Euler–Rayleigh sums for a confined well in two dimensions

(a) A particle in two dimensions is kept in r < 1, with ψ = 0 at r = 1. It has H = p² − λv, with ħ = 1 and v = 1 + r. Enclose the coupling λ₁ above which it has a negative level. Also bound the next such coupling λ₂ with the same symmetry.
(b) As in (a), with v = 1 + r³.
(c) As in (a), with v = 1 + r⁴.

Bounds are rounded outwards (lower ones down, upper ones up). Gaps and percentages come from the rounded numbers as printed.

(a) The lowest state f is radial. Here ∇²f = f″ + f′/r, with weight r. The wall sets f(1) = 0. The regular solution of −∇²f = λvf is Σ(−λ)ᵏfₖ, with f₀ = 1, and each rⁿ in vfₖ puts rⁿ⁺²/((n + 2)²) into fₖ₊₁. With cₖ = fₖ(1), Σ(−λ)ᵏcₖ is entire of order ½ and equals Π(1 − λ/λⱼ). Newton's identities give sₖ = Σλⱼ⁻ᵏ, and sₖ^(−1/k) < λ₁ < sₖ₋₁/sₖ.

Order 1:
  f₁ = r²/4 + r³/9
  c₁ = 1/4 + 1/9 = 13/36
  s₁ = c₁ = 13/36
so λ₁ ≥ 2.76.

Order 2:
  f₂ = r⁴/64 + 13r⁵/900 + r⁶/324
  c₂ = 1/64 + 13/900 + 1/324 = 4297/129600
  s₂ = c₁s₁ − 2c₂ = 169/1296 − 4297/64800 = 4153/64800
so λ₁ ≥ 3.95 and λ₁ ≤ 5.635.

Order 3:
  f₃ = r⁶/2304 + 433r⁷/705600 + 71r⁸/259200 + r⁹/26244
  c₃ = 1/2304 + 433/705600 + 71/259200 + 1/26244 = 2797651/2057529600
  s₃ = c₁s₂ − c₂s₁ + 3c₃ = 53989/2332800 − 55861/4665600 + 2797651/685843200 = 209177/13716864
so λ₁ ≥ 4.032 and λ₁ ≤ 4.203.

So 4.032 ≤ λ₁ ≤ 4.203, a gap of 4.2% of λ₁ itself. Numerically (uncertified) λ₁ ≈ 4.0433. On the same scale the lower bounds 2.760, 3.950 and 4.032 miss it by 32%, 2.3% and 0.28%, and the upper bounds 5.635 and 4.203 by 39% and 3.9%.

Removing the first term from s₂, which works best, gives λ₂ ≥ (4153/64800 − 1/4.203²)^(−1/2) ≥ 11.5, against about 20.7 (uncertified).

(b) Order 1:
  f₁ = r²/4 + r⁵/25
  c₁ = 1/4 + 1/25 = 29/100
  s₁ = c₁ = 29/100
so λ₁ ≥ 3.44.

Order 2:
  f₂ = r⁴/64 + 29r⁷/4900 + r¹⁰/2500
  c₂ = 1/64 + 29/4900 + 1/2500 = 43009/1960000
  s₂ = c₁s₁ − 2c₂ = 841/10000 − 43009/980000 = 39409/980000
so λ₁ ≥ 4.98 and λ₁ ≤ 7.22.

Order 3:
  f₃ = r⁶/2304 + 563r⁹/2116800 + 43r¹²/980000 + r¹⁵/562500
  c₃ = 1/2304 + 563/2116800 + 43/980000 + 1/562500 = 3945983/5292000000
  s₃ = c₁s₂ − c₂s₁ + 3c₃ = 1142861/98000000 − 1247261/196000000 + 3945983/1764000000 = 67817/9000000
so λ₁ ≥ 5.1 and λ₁ ≤ 5.337.

So 5.100 ≤ λ₁ ≤ 5.337, a gap of 4.6% of λ₁ itself. Numerically (uncertified) λ₁ ≈ 5.1165. On the same scale the lower bounds 3.440, 4.980 and 5.100 miss it by 33%, 2.7% and 0.32%, and the upper bounds 7.220 and 5.337 by 41% and 4.3%.

Removing the first term from s₂, which works best, gives λ₂ ≥ (39409/980000 − 1/5.337²)^(−1/2) ≥ 13.9, against about 25.0 (uncertified).

(c) Order 1:
  f₁ = r²/4 + r⁶/36
  c₁ = 1/4 + 1/36 = 5/18
  s₁ = c₁ = 5/18
so λ₁ ≥ 3.6.

Order 2:
  f₂ = r⁴/64 + 5r⁸/1152 + r¹²/5184
  c₂ = 1/64 + 5/1152 + 1/5184 = 209/10368
  s₂ = c₁s₁ − 2c₂ = 25/324 − 209/5184 = 191/5184
so λ₁ ≥ 5.2 and λ₁ ≤ 7.54.

Order 3:
  f₃ = r⁶/2304 + 23r¹⁰/115200 + 47r¹⁴/2032128 + r¹⁸/1679616
  c₃ = 1/2304 + 23/115200 + 47/2032128 + 1/1679616 = 1352629/2057529600
  s₃ = c₁s₂ − c₂s₁ + 3c₃ = 955/93312 − 1045/186624 + 1352629/685843200 = 283219/42865200
so λ₁ ≥ 5.329 and λ₁ ≤ 5.577.

So 5.329 ≤ λ₁ ≤ 5.577, a gap of 4.6% of λ₁ itself. Numerically (uncertified) λ₁ ≈ 5.3457. On the same scale the lower bounds 3.600, 5.200 and 5.329 miss it by 33%, 2.7% and 0.31%, and the upper bounds 7.540 and 5.577 by 41% and 4.3%.

Removing the first term from s₂, which works best, gives λ₂ ≥ (191/5184 − 1/5.577²)^(−1/2) ≥ 14.5, against about 26.1 (uncertified).